The order of levels in a quadratic-plus-quartic potential in three dimensions

(a) A particle in three dimensions has H = −∇² + V with V = 9r⁴ − 4r² (ħ²/2m = 1). Let E(n, ℓ) be the level with n radial nodes and angular momentum ℓ ≥ 0. Place E(1, 0) among the nodeless levels E(0, ℓ).
(b) Place E(1, 1) among the nodeless levels E(0, ℓ). The rest is as in (a).
(c) Place E(1, 2) among the nodeless levels E(0, ℓ). The rest is as in (a).

Bounds are rounded outwards (lower ones down, upper ones up). Percentages come from the rounded numbers as printed.

(a) Sector ℓ = 0. Here ∇²ψ = ψ″ + 2ψ′/r, with weight r². The harmonic potential V₀ = 16r² has levels eₙ = 4(4n + 3). Since
  V − V₀ + 100/9 = 9r⁴ − 20r² + 100/9 = 9(r² − 10/9)² ≥ 0
min–max gives E(1, 0) ≥ 28 − 100/9 = 152/9.

Take φ = e^(−2r²) and the orthogonal χ = (r² − 3/8)φ. Matrix elements are taken as (g, Hh) = ∫(g′h′ + Vgh). Averaging over the normalized φ², ⟨rⁿ⁺²⟩/⟨rⁿ⟩ = (n + 3)/8, so ⟨r²⟩ = 3/8, ⟨r⁴⟩ = 15/64, ⟨r⁶⟩ = 105/512 and ⟨r⁸⟩ = 945/4096. Then
  (φ, Hφ) = ⟨9r⁴ + 12r²⟩ = 135/64 + 9/2 = 423/64
  (φ, Hχ) = ⟨9r⁶ + 69r⁴/8 − 25r²/2⟩ = 945/512 + 1035/512 − 75/16 = −105/128
  (χ, Hχ) = ⟨9r⁸ + 21r⁶/4 − 1519r⁴/64 + 187r²/16⟩ = 8505/4096 + 2205/2048 − 22785/4096 + 561/128 = 4041/2048
  ‖χ‖² = ⟨r⁴ − 3r²/4 + 9/64⟩ = 15/64 − 9/32 + 9/64 = 3/32
The Ritz values solve (E − 423/64)(E − 1347/64) = 3675/512, so E(0, 0) ≤ 885/64 − √((231/32)² + 3675/512) < 6.13 and E(1, 0) ≤ 885/64 + √((231/32)² + 3675/512) < 21.53.

Sector ℓ = 1, where ψ = rf(r) times a harmonic and the weight is r⁴. The state f = e^(−ar²/2) has ⟨rⁿ⁺²⟩/⟨rⁿ⟩ = (n + 5)/(2a), and kinetic energy 5a/2. So ⟨H⟩ = 5a/2 + 315/(4a²) − 10/a, which has a minimum near a = 3.64, and a = 4 gives E(0, 1) ≤ 10 + 315/64 − 5/2 = 795/64 < 12.43.

Sector ℓ = 3, where ψ = r³f(r) times a harmonic and the weight is r⁸. Here H ≥ inf U with U = V + div W − W² and div W = W′ + 8W/r. For W = 4r,
  div W = 36 and W² = 16r²
  U = 9r⁴ − 20r² + 36
  U − 224/9 = 9r⁴ − 20r² + 100/9 = 9(r² − 10/9)² ≥ 0
so E(0, 3) ≥ 224/9 > 24.88.

So E(0, 1) < E(1, 0) < E(0, 3), with 16.88 ≤ E(1, 0) ≤ 21.53, a width of 31% of its numerical height above E(0, 0). These bounds don't place E(0, 2). Numerically (uncertified), E(1, 0) ≈ 21.141, E(0, 0) ≈ 6.058, E(0, 1) ≈ 12.096, E(0, 2) ≈ 19.134 and E(0, 3) ≈ 26.964.

(b) Sector ℓ = 1. Writing ψ = rYf(r), with Y a spherical harmonic, makes f a radial function in 5 dimensions, with ∇²f = f″ + 4f′/r and weight r⁴. The harmonic potential V₀ = 16r² has levels eₙ = 4(4n + 5). Since
  V − V₀ + 100/9 = 9r⁴ − 20r² + 100/9 = 9(r² − 10/9)² ≥ 0
min–max gives E(1, 1) ≥ 36 − 100/9 = 224/9.

Take φ = √r·e^(−5r²/2) and the orthogonal χ = (r² − 3/5)φ. Averaging over the normalized φ², ⟨rⁿ⁺²⟩/⟨rⁿ⟩ = (n + 6)/10, so ⟨1/r²⟩ = 5/2, ⟨r²⟩ = 3/5, ⟨r⁴⟩ = 12/25, ⟨r⁶⟩ = 12/25 and ⟨r⁸⟩ = 72/125. Then
  (φ, Hφ) = ⟨9r⁴ + 21r² − 5 + 1/(4r²)⟩ = 108/25 + 63/5 − 5 + 5/8 = 2509/200
  (φ, Hχ) = ⟨9r⁶ + 78r⁴/5 − 138r²/5 + 17/4 − 3/(20r²)⟩ = 108/25 + 936/125 − 414/25 + 17/4 − 3/8 = −877/1000
  (χ, Hχ) = ⟨9r⁸ + 51r⁶/5 − 1174r⁴/25 + 3181r²/100 − 33/10 + 9/(100r²)⟩ = 648/125 + 612/125 − 14088/625 + 9543/500 − 33/10 + 9/40 = 17751/5000
  ‖χ‖² = ⟨r⁴ − 6r²/5 + 9/25⟩ = 12/25 − 18/25 + 9/25 = 3/25
The Ritz values solve (E − 2509/200)(E − 5917/200) = 769129/120000, so E(0, 1) ≤ 4213/200 − √((213/25)² + 769129/120000) < 12.18 and E(1, 1) ≤ 4213/200 + √((213/25)² + 769129/120000) < 29.96.

Sector ℓ = 2, where ψ = r²f(r) times a harmonic and the weight is r⁶. The state f = e^(−ar²/2) has ⟨rⁿ⁺²⟩/⟨rⁿ⟩ = (n + 7)/(2a), and kinetic energy 7a/2. So ⟨H⟩ = 7a/2 + 567/(4a²) − 14/a, which has a minimum near a = 4.02, and a = 4 gives E(0, 2) ≤ 14 + 567/64 − 7/2 = 1239/64 < 19.36.

Sector ℓ = 4, where ψ = r⁴f(r) times a harmonic and the weight is r¹⁰. Here H ≥ inf U with U = V + div W − W² and div W = W′ + 10W/r. For W = 4r,
  div W = 44 and W² = 16r²
  U = 9r⁴ − 20r² + 44
  U − 296/9 = 9r⁴ − 20r² + 100/9 = 9(r² − 10/9)² ≥ 0
so E(0, 4) ≥ 296/9 > 32.88.

So E(0, 2) < E(1, 1) < E(0, 4), with 24.88 ≤ E(1, 1) ≤ 29.96, a width of 29% of its numerical height above E(0, 1). These bounds don't place E(0, 3). Numerically (uncertified), E(1, 1) ≈ 29.638, E(0, 1) ≈ 12.096, E(0, 2) ≈ 19.134, E(0, 3) ≈ 26.964 and E(0, 4) ≈ 35.461.

(c) Sector ℓ = 2. Writing ψ = r²Yf(r), with Y a spherical harmonic, makes f a radial function in 7 dimensions, with ∇²f = f″ + 6f′/r and weight r⁶. The harmonic potential V₀ = 16r² has levels eₙ = 4(4n + 7). Since
  V − V₀ + 100/9 = 9r⁴ − 20r² + 100/9 = 9(r² − 10/9)² ≥ 0
min–max gives E(1, 2) ≥ 44 − 100/9 = 296/9.

Take φ = √r·e^(−5r²/2) and the orthogonal χ = (r² − 4/5)φ. Averaging over the normalized φ², ⟨rⁿ⁺²⟩/⟨rⁿ⟩ = (n + 8)/10, so ⟨1/r²⟩ = 5/3, ⟨r²⟩ = 4/5, ⟨r⁴⟩ = 4/5, ⟨r⁶⟩ = 24/25 and ⟨r⁸⟩ = 168/125. Then
  (φ, Hφ) = ⟨9r⁴ + 21r² − 5 + 1/(4r²)⟩ = 36/5 + 84/5 − 5 + 5/12 = 233/12
  (φ, Hχ) = ⟨9r⁶ + 69r⁴/5 − 159r²/5 + 21/4 − 1/(5r²)⟩ = 216/25 + 276/25 − 636/25 + 21/4 − 1/3 = −253/300
  (χ, Hχ) = ⟨9r⁸ + 33r⁶/5 − 1321r⁴/25 + 4369r²/100 − 26/5 + 4/(25r²)⟩ = 1512/125 + 792/125 − 5284/125 + 4369/125 − 26/5 + 4/15 = 2317/375
  ‖χ‖² = ⟨r⁴ − 8r²/5 + 16/25⟩ = 4/5 − 32/25 + 16/25 = 4/25
The Ritz values solve (E − 233/12)(E − 2317/60) = 64009/14400, so E(0, 2) ≤ 1741/60 − √((48/5)² + 64009/14400) < 19.19 and E(1, 2) ≤ 1741/60 + √((48/5)² + 64009/14400) < 38.85.

Sector ℓ = 3, where ψ = r³f(r) times a harmonic and the weight is r⁸. Take f = φ = r e^(−5r²/2), so that f′/φ = 1/r − 5r. Averaging over the normalized φ², ⟨rⁿ⁺²⟩/⟨rⁿ⟩ = (n + 11)/10, so ⟨1/r²⟩ = 10/9, ⟨r²⟩ = 11/10 and ⟨r⁴⟩ = 143/100. Then
  kinetic = ⟨25r² − 10 + 1/r²⟩ = 55/2 − 10 + 10/9 = 335/18
  potential = ⟨9r⁴ − 4r²⟩ = 1287/100 − 22/5 = 847/100
and E(0, 3) ≤ 335/18 + 847/100 = 24373/900 < 27.09.

Sector ℓ = 5, where ψ = r⁵f(r) times a harmonic and the weight is r¹². Here H ≥ inf U with U = V + div W − W² and div W = W′ + 12W/r. For W = 5r,
  div W = 65 and W² = 25r²
  U = 9r⁴ − 29r² + 65
  U − 333/8 = 9r⁴ − 29r² + 187/8 = 9(r² − 29/18)² + 1/72 ≥ 0
so E(0, 5) ≥ 333/8 > 41.62.

So E(0, 3) < E(1, 2) < E(0, 5), with 32.88 ≤ E(1, 2) ≤ 38.85, a width of 31% of its numerical height above E(0, 2). These bounds don't place E(0, 4). Numerically (uncertified), E(1, 2) ≈ 38.625, E(0, 2) ≈ 19.134, E(0, 3) ≈ 26.964, E(0, 4) ≈ 35.461 and E(0, 5) ≈ 44.541.